Grand potential of free fermions on a two-dimensional net with coordination 2, 3 and 4 at T = 1

The infinite net has sites A to E in each cell (r₁,r₂). The bonds are A–A(0,1), A–B, A–E(−1,0), B–D, C–C(0,1), C–D, D–E, E–E(0,1) and their translates, where a bare letter means cell 0. Spinless fermions hop with the one-particle matrix h, whose elements are −1 on every bond, at zero chemical potential. With Boltzmann's constant 1, bound W = −T ln 2 − Ω, where Ω is the grand potential per site.

Bounds are rounded outwards (lower ones down, upper ones up), and the gaps between them come from the printed numbers.

Over h's eigenvalues ε, Ω = ⟨ε⟩/2 − T⟨ln 2cosh(ε/2T)⟩. So W is the mean of g(x) = ln cosh((1/2)√x) over the spectrum of x = h². As a sum of T ln(1 + x/ν²) over Matsubara frequencies ν, g has derivatives of alternating sign. The largest absolute row sum of h is 4, so x ≤ 16.

Summing the squares in a row of hᵏ gives the diagonal of h²ᵏ.
At A, h²: 4×1² = 4; h⁴: 4² + 2×2² + 6×1² = 30; h⁶: 9² + 2×8² + 5² + 2×3² + 2×2² + 10×1² = 270; h⁸: 30² + 2×22² + 2×13² + 11² + 2×9² + 7² + 2×4² + 4×3² + 6×2² + 8×1² = 2638.
At B, h²: 2×1² = 2; h⁴: 2² + 5×1² = 9; h⁶: 5² + 4² + 2×2² + 10×1² = 59; h⁸: 10² + 3×9² + 7² + 6² + 4×3² + 4×2² + 11×1² = 491.
At C, h²: 3×1² = 3; h⁴: 3² + 6×1² = 15; h⁶: 3×5² + 2×2² + 8×1² = 91; h⁸: 15² + 10² + 2×8² + 2×7² + 6² + 4×3² + 2×2² + 8×1² = 639.
At D, h²: 3×1² = 3; h⁴: 3² + 6×1² = 15; h⁶: 6² + 5² + 4² + 4×2² + 8×1² = 101; h⁸: 15² + 3×11² + 2×8² + 7² + 4×3² + 6×2² + 8×1² = 833.
At E, h²: 4×1² = 4; h⁴: 4² + 2×2² + 7×1² = 31; h⁶: 9² + 2×8² + 6² + 2×3² + 4×2² + 8×1² = 287; h⁸: 31² + 2×22² + 2×13² + 2×11² + 2×10² + 7² + 2×4² + 4×3² + 4×2² + 9×1² = 2851.

For k = 0, 1, …, the moments mₖ = ⟨xᵏ⟩ begin 1, 16/5, 20, 808/5, 7452/5, 73766/5, 760576/5, 8044318/5. The means of (16 − x)xᵏ begin 64/5, 156/5, 792/5, 5476/5, 45466/5, 83936.

A Gauss, Radau or Lobatto rule replaces the spectrum by a few weighted nodes with the same moments up to order K, fixing none, one or both ends of x's range as nodes. The others are the roots of a polynomial that is orthogonal under the weight which vanishes at those ends. The rule integrates a Hermite interpolant of g, whose remainder has one sign, so rules with a node at 0 give lower bounds and the others upper bounds.
K = 1: Lobatto gives (4/5) g(0) + (1/5) g(16), so W ≥ 0.265.
   Gauss gives g(16/5), so W ≤ 0.356.
K = 2: Radau gives (61/125) g(0) + (64/125) g(25/4), so W ≥ 0.325.
   Radau gives 0.9438 g(39/16) + (61/1085) g(16) ≈ 0.2624 + 0.0745, so W ≤ 0.337.
K = 3: Lobatto gives (183/440) g(0) + 0.5626 g(66/13) + (61/2840) g(16) ≈ 0 + 0.30007 + 0.02846, so W ≥ 0.3285.
   Gauss, from the roots of x² − 10x + 12, gives 0.74962 g(5 − √13) + 0.25038 g(5 + √13) ≈ 0.1237 + 0.2067, so W ≤ 0.3304.
K = 4: Radau, from the roots of 183x² − 2402x + 5771, gives 0.3023 g(0) + 0.55184 g(3.1665) + 0.145857 g(9.95922) ≈ 0 + 0.19452 + 0.13513, so W ≥ 0.32965.
   Radau, from the roots of 1647x² − 14182x + 14187, gives 0.68679 g(1.1554) + 0.304863 g(7.45543) + 0.008351 g(16) ≈ 0.09475 + 0.22415 + 0.01107, so W ≤ 0.32997.
K = 5: Lobatto, from the roots of 28374x² − 344463x + 752812, gives 0.2808794 g(0) + 0.5436943 g(2.85855) + 0.1728073 g(9.28154) + 0.002619027 g(16) ≈ 0 + 0.174765 + 0.151476 + 0.003470, so W ≥ 0.329711.
   Gauss, from the roots of 17446x³ − 272731x² + 987572x − 524884, gives 0.50321486 g(0.63996238) + 0.387997615 g(4.46588586) + 0.1087875275 g(10.52701889) ≈ 0.039225104 + 0.185294433 + 0.105237469, so W ≤ 0.329758.
K = 6: Radau, from the roots of 262442x³ − 5004968x² + 26698758x − 36348715, gives 0.2366362 g(0) + 0.4622453 g(2.091584) + 0.2173467 g(6.069994) + 0.08377181 g(10.90918) ≈ 0 + 0.111590 + 0.134844 + 0.083304, so W ≥ 0.329738.
   Radau, from the roots of 1208282x³ − 17728880x² + 58408842x − 26360291, gives 0.4618024 g(0.535024) + 0.410431 g(4.03692) + 0.1268345 g(10.1009) + 0.0009317998 g(16) ≈ 0.030220 + 0.179478 + 0.118814 + 0.001235, so W ≤ 0.329747.

Gaps are relative to the last row's midpoint, W ≈ 0.330.
K | W ≥ | W ≤ | gap/W
6 | 0.3297380 | 0.3297463 | 0.0025%
7 | 0.3297394 | 0.3297407 | 0.00039%
8 | 0.32974008 | 0.32974033 | 7.6×10⁻⁵%
These rules and 20 exact moments took 0.1 s. The high-temperature series begins 2/5 − 5/48 + 101/1800 − 3519/89600 ≈ 0.3127. At K = 8, knowing only x ≤ 32 gives W ≤ 0.32974045, and having no ceiling W ≤ 0.32974064, which multiply the gap by 1.5 and 2.2.

Now reverse the hopping's sign on the E–E(0,1) bonds.
At A, h²: 4×1² = 4; h⁴: 4² + 6×1² = 22; h⁶: 2×6² + 2×5² + 12×1² = 134.
At B, h²: 2×1² = 2; h⁴: 2² + 5×1² = 9; h⁶: 5² + 4² + 10×1² = 51.
At C, h²: 3×1² = 3; h⁴: 3² + 6×1² = 15; h⁶: 3×5² + 8×1² = 83.
At D, h²: 3×1² = 3; h⁴: 3² + 6×1² = 15; h⁶: 6² + 5² + 4² + 8×1² = 85.
At E, h²: 4×1² = 4; h⁴: 4² + 7×1² = 23; h⁶: 3×6² + 5² + 10×1² = 143.
The moments become 1, 16/5, 84/5, 496/5, 620, 20126/5, …, first differing at m₂. With the same K for both models, it takes K = 3 to prove that this lowers Ω, by W ≥ 0.3354 against the old bound, W ≤ 0.3304.